Relaxation rate of a birth–death process with saturable gain

A count n = 0, 1, 2, … rises by one at rate b(n) = 0.1n(n − 1) + 6(n + 1)/(n + 4) (pairwise autocatalysis + saturable gain) and falls by one at rate d(n) = 0.2n(n + 3) (recombination with an excess partner). Bound the generator's gap Δ, with no cut-off on n.

Bounds are rounded outwards (lower ones down, upper ones up), and the constant B in Hardy's inequality is rounded up. Percentages come from the printed bounds.

For any observable f, the differences f(n+1) − f(n) decay under a tridiagonal matrix whose row n is −d(n), a(n) = b(n) + d(n+1), −b(n+1). Constants drop out, so its lowest level is Δ. A positive trial vector with successive ratios v(n) gives Chen's Barta-type bound Δ ≥ inf κ(n), κ = a(n) − d(n)/v(n−1) − b(n+1)v(n).
With v = 1, κ = (n³ + 13n² + 56n − 10)/[5(n + 4)(n + 5)], and runs −0.1, 0.4, 27/35, 1.08, 1.35, 1.6, …. Its least value is at n = 0, and gives no bound.

From π(n+1)/π(n) = b(n)/d(n+1), the equilibrium π runs 0.096, 0.180, 0.216, 0.192, 0.138, 0.085, 0.047, 0.024, 0.012, 0.0055, 0.0025, …, with median 3. Hardy's inequality gives Δ ≥ 1/(4B), where B is the largest product of a tail's probability and the resistance Σ1/(πb) between it and the median. From the unrounded π, the largest on each side are 0.2756 × 3.767 for n ≤ 1 and 0.1791 × 2.759 for n ≥ 5. So Δ ≥ 1/(4 × 1.04) ≥ 0.240.

To force κ ≥ x, take p(n) = b(n+1)v(n) from the pivots p(n) = a(n) − x − b(n)d(n)/p(n−1):
n | b | d | a | p at x = 0.88, rounded down | at 0.89, up
0 | 1.5 | 0 | 2.3 | 1.42 | 1.41
1 | 2.4 | 0.8 | 4.4 | 2.16 | 2.15
2 | 3.2 | 2 | 6.8 | 2.95 | 2.94
3 | 141/35 | 3.6 | 337/35 | 3.83 | 3.81
4 | 4.95 | 5.6 | 12.95 | 4.83 | 4.79
5 | 6 | 8 | 16.8 | 5.98 | 5.89
6 | 7.2 | 10.8 | 21.2 | 7.31 | 7.11
7 | 471/55 | 14 | 1439/55 | 8.88 | 8.42
8 | 10.1 | 17.6 | 31.7 | 10.8 | 9.7
9 | 768/65 | 21.6 | 2458/65 | 13.3 | 10.7
10 | 96/7 | 26 | 1558/35 | 16.8 | 10.3
11 | 15.8 | 30.8 | 51.8 | – | 3.67
12 | 18.075 | 36 | 59.675 | – | −118
As p(10) ≥ b(11), continue with v = 1. Then κ(11 + j) − 0.88 ≥ (5j³ + 208j² + 2843j + 12270)/[25(j + 15)(j + 16)] ≥ 0, so Δ ≥ 0.88. The pivot −118 shows that a finite block has a level at or below 0.89, so Δ ≤ 0.89.

The same two tests, with x optimized:
pivots kept | tail v | Δ ≥ | Δ ≤ | width over the best upper bound | seconds
3 | 1 | 0.505 | 1.31 | 91% | 0.08
5 | 1 | 0.774 | 1.04 | 30% | 0.07
8 | 1 | 0.874 | 0.911 | 4.2% | 0.07
11 | 1 | 0.88491 | 0.8889 | 0.45% | 0.07
14 | 1 | 0.885728 | 0.88611 | 0.043% | 0.07
16 | 1 | 0.885783 | 0.885860 | 0.0087% | 0.08
19 | 1 | 0.885794 | 0.885801 | <0.001% | 0.08

So 0.885794 ≤ Δ ≤ 0.885801, a width of under 0.001% of the upper bound. Hardy reaches 27% of that bound. The test function n has ⟨b⟩/Var n ≈ 4.04/3.83, about 1.19 times that bound (uncertified).